Is the ground state in a magnetic field rotationally symmetric?

(a) A particle in the plane has H = −∇² − BL + B²r²/4 + v, with L its angular momentum, B = 4 and v = r/2 + 2/r². Let E(m) be its lowest energy with L = m. Without a field the ground state has m = 0. Prove or refute that it still has.
(b) As in (a), with v = 2r + 2/r².
(c) As in (a), with v = 4r + 2/r².

Bounds are rounded outwards (lower ones down, upper ones up). Differences and percentages come from the rounded numbers as printed.

(a) For ψ = rᵐe^(imθ)f(r) with m ≥ 0, f is a radial function in 2m + 2 dimensions with V = v + B²r²/4 − mB, and E(−m) = E(m) + 2mB.

For m = 5, V = 4r² + r/2 − 20 + 2/r². Take f = φ = r⁴ e^(−6r), so that f′/φ = 4/r − 6. Averaging over the normalized φ², ⟨rⁿ⁺¹⟩/⟨rⁿ⟩ = (n + 20)/12, so ⟨1/r²⟩ = 8/19, ⟨1/r⟩ = 12/19, ⟨r⟩ = 5/3 and ⟨r²⟩ = 35/12. Then
  kinetic = ⟨36 − 48/r + 16/r²⟩ = 36 − 576/19 + 128/19 = 236/19
  potential = ⟨4r² + r/2 − 20 + 2/r²⟩ = 35/3 + 5/6 − 20 + 16/19 = −253/38
and E(5) ≤ 236/19 − 253/38 = 219/38 < 5.77.

For m = 0, V = 4r² + r/2 + 2/r². For real W(r), integrating ‖ψ′ + Wψ‖² by parts gives H = A†A + U, with A = d/dr + W and U = V + div W − W², where div W = W′ + W/r (it is enough to treat ψ that vanish near r = 0). As A†A ≥ 0, E(0) ≥ inf U, and a number lies under U if the difference can be written with no negative term. With W = ar, U = (4 − a²)r² + r/2 + 2a + 2/r², and inf U is largest near a = 1.19. For W = r,
  div W = 2 and W² = r²
  U = 3r² + r/2 + 2 + 2/r²
  r²(U − 29/4) = 3r⁴ + r³/2 − 21r²/4 + 2 = (r − 7/8)²(3r² + 23r/4 + 161/64) + 303/4096 ≥ 0
so E(0) ≥ 29/4 = 7.25.

So the claim is false. Uncertified, the levels for m = 0 to 5 are 10.175, 7.483, 6.428, 5.976, 5.757 and 5.643. The proved E(0) − E(5) ≥ 7.25 − 5.77 = 1.48 is 33% of the numerical difference.

(b) For m = 3, V = 4r² + 2r − 12 + 2/r². Take f = φ = r⁴ e^(−6r), so that f′/φ = 4/r − 6. Averaging over the normalized φ², ⟨rⁿ⁺¹⟩/⟨rⁿ⟩ = (n + 16)/12, so ⟨1/r²⟩ = 24/35, ⟨1/r⟩ = 4/5, ⟨r⟩ = 4/3 and ⟨r²⟩ = 17/9. Then
  kinetic = ⟨36 − 48/r + 16/r²⟩ = 36 − 192/5 + 384/35 = 60/7
  potential = ⟨4r² + 2r − 12 + 2/r²⟩ = 68/9 + 8/3 − 12 + 48/35 = −128/315
and E(3) ≤ 60/7 − 128/315 = 2572/315 < 8.17.

For m = 0, V = 4r² + 2r + 2/r². With W = ar, U = (4 − a²)r² + 2r + 2a + 2/r², and inf U is largest near a = 1.31. For W = r,
  div W = 2 and W² = r²
  U = 3r² + 2r + 2 + 2/r²
  r²(U − 69/8) = 3r⁴ + 2r³ − 53r²/8 + 2 = (r − 5/6)²(3r² + 7r + 47/18) + (25/72)(r − 11/15)² ≥ 0
so E(0) ≥ 69/8 > 8.62.

So the claim is false. Uncertified, the levels for m = 0 to 5 are 11.690, 9.107, 8.275, 8.064, 8.074 and 8.176. The proved E(0) − E(3) ≥ 8.62 − 8.17 = 0.45 is 12% of the numerical difference.

(c) For m = 2, V = 4r² + 4r − 8 + 2/r². Take f = φ = r³ e^(−5r), so that f′/φ = 3/r − 5. Averaging over the normalized φ², ⟨rⁿ⁺¹⟩/⟨rⁿ⟩ = (n + 12)/10, so ⟨1/r²⟩ = 10/11, ⟨1/r⟩ = 10/11, ⟨r⟩ = 6/5 and ⟨r²⟩ = 39/25. Then
  kinetic = ⟨25 − 30/r + 9/r²⟩ = 25 − 300/11 + 90/11 = 65/11
  potential = ⟨4r² + 4r − 8 + 2/r²⟩ = 156/25 + 24/5 − 8 + 20/11 = 1336/275
and E(2) ≤ 65/11 + 1336/275 = 2961/275 < 10.77.

For m = 0, V = 4r² + 4r + 2/r². With W = br + a/r, U = (4 − b²)r² + 4r + 2b − 2ab + (2 − a²)/r², and inf U is largest near a = −1.09 and b = 2.00. For W = 2r − 1/r,
  div W = 4 and W² = 4r² − 4 + 1/r²
  U = 4r + 8 + 1/r²
  r²(U − 51/4) = 4r³ − 19r²/4 + 1 = (r − 4/5)²(4r + 29/20) + (1/5)(r − 3/5)² ≥ 0
so E(0) ≥ 51/4 = 12.75.

So the claim is false. Uncertified, the levels for m = 0 to 4 are 13.624, 11.185, 10.649, 10.755 and 11.071. The proved E(0) − E(2) ≥ 12.75 − 10.77 = 1.98 is 67% of the numerical difference.